The 6fπ level of LiH³⁺ at R = 3 bohr

An electron in ℝ³ has H = −½Δ − 3/r_A − 1/r_B in atomic units, with A and B fixed 3 apart. In ξ = (r_A+r_B)/3 and η = (r_B−r_A)/3, 6fπ has axial angular momentum m = 1, 2 nodes in ξ and 2 nodes in η. We enclose the 6fπ eigenvalue E.

Bounds are rounded outwards (lower ones down, upper ones up). Gaps and percentages come from the printed numbers, unless stated otherwise.

At R = 0 the level is the 6f state of charge 4, at −2/9. 4pπ, 5dπ and 6fπ never cross, so at large R they end at −9/32 (n = 4 on A), −9/50 (n = 5 on A) and −1/8 (n = 6 on A), 6fπ with parabolic numbers n₁ = 2, n₂ = 2. The united-atom series −2/9 − (1/945)R² estimates −0.2317, without proof.

With E = −(2/9)p², 2r_Ar_B(H−E) splits into
X = −∂(ξ²−1)∂ + 1/(ξ²−1) + p²(ξ²−1) − 12ξ on ξ > 1 and Y = −∂(1−η²)∂ + 1/(1−η²) + p²(1−η²) − 6η on |η| < 1.
Let α be X's third eigenvalue, and β Y's third. Both grow with p, and they cancel at the p of 6fπ. So any p and λ with α ≥ λ ≥ −β prove E ≥ −(2/9)p², and the reverse inequalities prove the reverse.

For a lower bound take p = 1.1 and λ = −12, and put ν = 12/2p = 60/11 and x = 2.2(ξ−1). Expand in Laguerre functions, f = √x e^(−x/2) Σ cₖLₖ⁽¹⁾(x), whose squared norms go as the binomials C(k+1,1). X is the diagonal 4.4(k+1) − ν(ν−1) − 12, plus D†D with D = x d/dx + x/2 − 49/11, minus 1.1/(x+4.4). D†D is a sum of squares that link neighbouring k. The last term is −1/4 plus more squares, since f²x/(x+4.4) is the minimum of (f−d)² + xd²/4.4 over a second series d with coefficients dₖ. Dropping the squares that reach k ≥ 5 can only lower X + 12. It leaves a diagonal tail ≥ 1.85 and this form, exact in the proof and rounded here:
−20.15c₀² − 31.50c₁² − 34.04c₂² − 27.79c₃² − 12.74c₄² + (3.955c₀ + 2c₁)² + 2(2.955c₁ + 3c₂)² + 3(1.955c₂ + 4c₃)² + 4(0.9545c₃ + 5c₄)² + 0.25(c₀ − d₀)² + 0.5(c₁ − d₁)² + 0.75(c₂ − d₂)² + (c₃ − d₃)² + 1.25(c₄ − d₄)² + 0.1136(d₀ − d₁)² + 0.3409(d₁ − d₂)² + 0.6818(d₂ − d₃)² + 1.136(d₃ − d₄)².
Gaussian elimination, here and below on the exact form, gives the pivots 0.364 (d₀), −4.43 (c₀), 0.920 (d₁), 4.14 (c₁), 1.63 (d₂), −79.8 (c₂), 2.53 (d₃), 31.4 (c₃), 1.87 (d₄), 76.4 (c₄). Each negative one counts an eigenvalue under λ, and with 2 negative pivots, α ≥ −12.

On series Σ (2l+1)uₗPₗ⁽¹⁾(η) of associated Legendre functions, Y − 12 has the form Σ C(l+1,2)[(2l+1)(l²+l−18)uₗ² + 6(l+2)(uₗ−uₗ₊₁)² + 1.21(l+2)(l+3)(uₗ−uₗ₊₂)²/(2l+3)]. Dropping the squares that reach l ≥ 7 leaves a tail ≥ 38 and this symmetric 6×6 band matrix:
l | diagonal | to l+1 | to l+2 | pivot
1 | −27.10 | −18 | −2.904 | −27.1
2 | −79.63 | −72 | −10.37 | −67.7
3 | 27.10 | −180 | −24.2 | 100
4 | 776.6 | −360 | −46.2 | 492
5 | 2994 | −630 | – | 2661
6 | 7228 | – | – | 7056
With 2 negative pivots, β ≥ 12 and E ≥ −(2/9)(1.1)² ≥ −0.269.

For an upper bound keep every square, but set the coefficients with k ≥ 5 or l ≥ 7 to zero, which can only raise α and β. At p = 1.01, λ = −13 and ν = 600/101, X + 13 gives
−24.56c₀² − 41.04c₁² − 49.44c₂² − 49.76c₃² − 42.00c₄² + (4.441c₀ + 2c₁)² + 2(3.441c₁ + 3c₂)² + 3(2.441c₂ + 4c₃)² + 4(1.441c₃ + 5c₄)² + 5(0.4406c₄)² + 0.25(c₀ − d₀)² + 0.5(c₁ − d₁)² + 0.75(c₂ − d₂)² + (c₃ − d₃)² + 1.25(c₄ − d₄)² + 0.1238(d₀ − d₁)² + 0.3713(d₁ − d₂)² + 0.7426(d₂ − d₃)² + 1.238(d₃ − d₄)² + 1.856d₄²,
with pivots 0.374 (d₀), −4.76 (c₀), 0.956 (d₁), 3.26 (c₁), 1.70 (d₂), −144 (c₂), 2.66 (d₃), 13.2 (c₃), 3.75 (d₄), −2.78 (c₄), so α < −13. Y − 13 gives Σ C(l+1,2)[(2l+1)(l²+l−19)uₗ² + 6(l+2)(uₗ−uₗ₊₁)² + 1.0201(l+2)(l+3)(uₗ−uₗ₊₂)²/(2l+3)]:
l | diagonal | to l+1 | to l+2 | pivot
1 | −30.55 | −18 | −2.448 | −30.6
2 | −96.26 | −72 | −8.744 | −85.7
3 | −19.15 | −180 | −20.40 | 39.2
4 | 677.7 | −360 | −38.95 | −83.7
5 | 2891 | −630 | – | 5300
6 | 8059 | – | – | 8044
With 3 negative pivots, β < 13 and E < −0.226.

Keeping N Laguerre and L Legendre terms, and tuning p, gives these bounds on E. The spreads are the distances between the two bounds on α, and on β, at the true p.
N | L | α spread | β spread | lower | upper | gap/(−E) | time
0 | 0 | – | – | −0.506 | none | – | 5 ms
4 | 4 | 9 | 1 | −0.288 | −0.213 | 33% | 10 ms
5 | 6 | 4 | 0.002 | −0.252 | −0.228 | 10% | 9 ms
6 | 6 | 0.0002 | 0.002 | −0.229099 | −0.229070 | 0.013% | 10 ms
6 | 8 | 0.0002 | 5×10⁻⁷ | −0.2290733 | −0.2290710 | 0.0010% | 9 ms
8 | 8 | 1×10⁻⁶ | 5×10⁻⁷ | −0.229073114 | −0.229073096 | 7.9×10⁻⁶% | 8 ms
The first row, with no squares, solves 12p + 6/p − 36/p² = 6.25. With long cuts but one whole group of squares omitted, the bound is −0.376 without D†D (64% too low), −0.317 without 6(1−η) (38% too low), −0.2356 without p²(1−η²) (2.8% too low) and −0.2303 without the differences of the dₖ (0.54% too low). The estimate −0.2317 was 1.1% too low.

Uncertified, the eigenfunctions of X and Y for 6fπ have ⟨ξ⟩ = 3.577, ⟨ξ²⟩ = 20.72, ⟨η⟩ = −0.094 and ⟨η²⟩ = 0.455. So ⟨1/r_A⟩ = (2/3)(3.577 − 0.094)/(20.72 − 0.455) = 0.115, ⟨1/r_B⟩ = (2/3)(3.577 + 0.094)/(20.72 − 0.455) = 0.121. Their unrounded values give ⟨−½Δ⟩ = 0.235 and, by the virial theorem, dE/dR = −0.0021.

Changing B's charge at R = 3, cuts that reach a gap of 0.01% before rounding give:
Z_B | p | N | L | E
0 | 0.75 | 8 | 7 | [−0.12501, −0.12499]
0.25 | 0.82 | 8 | 7 | [−0.14787, −0.14786]
0.5 | 0.88 | 7 | 7 | [−0.17284, −0.17283]
0.75 | 0.95 | 7 | 7 | [−0.19992, −0.19991]
1 | 1.0 | 6 | 7 | [−0.22908, −0.22907]
1.25 | 1.1 | 6 | 6 | [−0.26030, −0.26026]
1.5 | 1.1 | 6 | 6 | [−0.29346, −0.29343]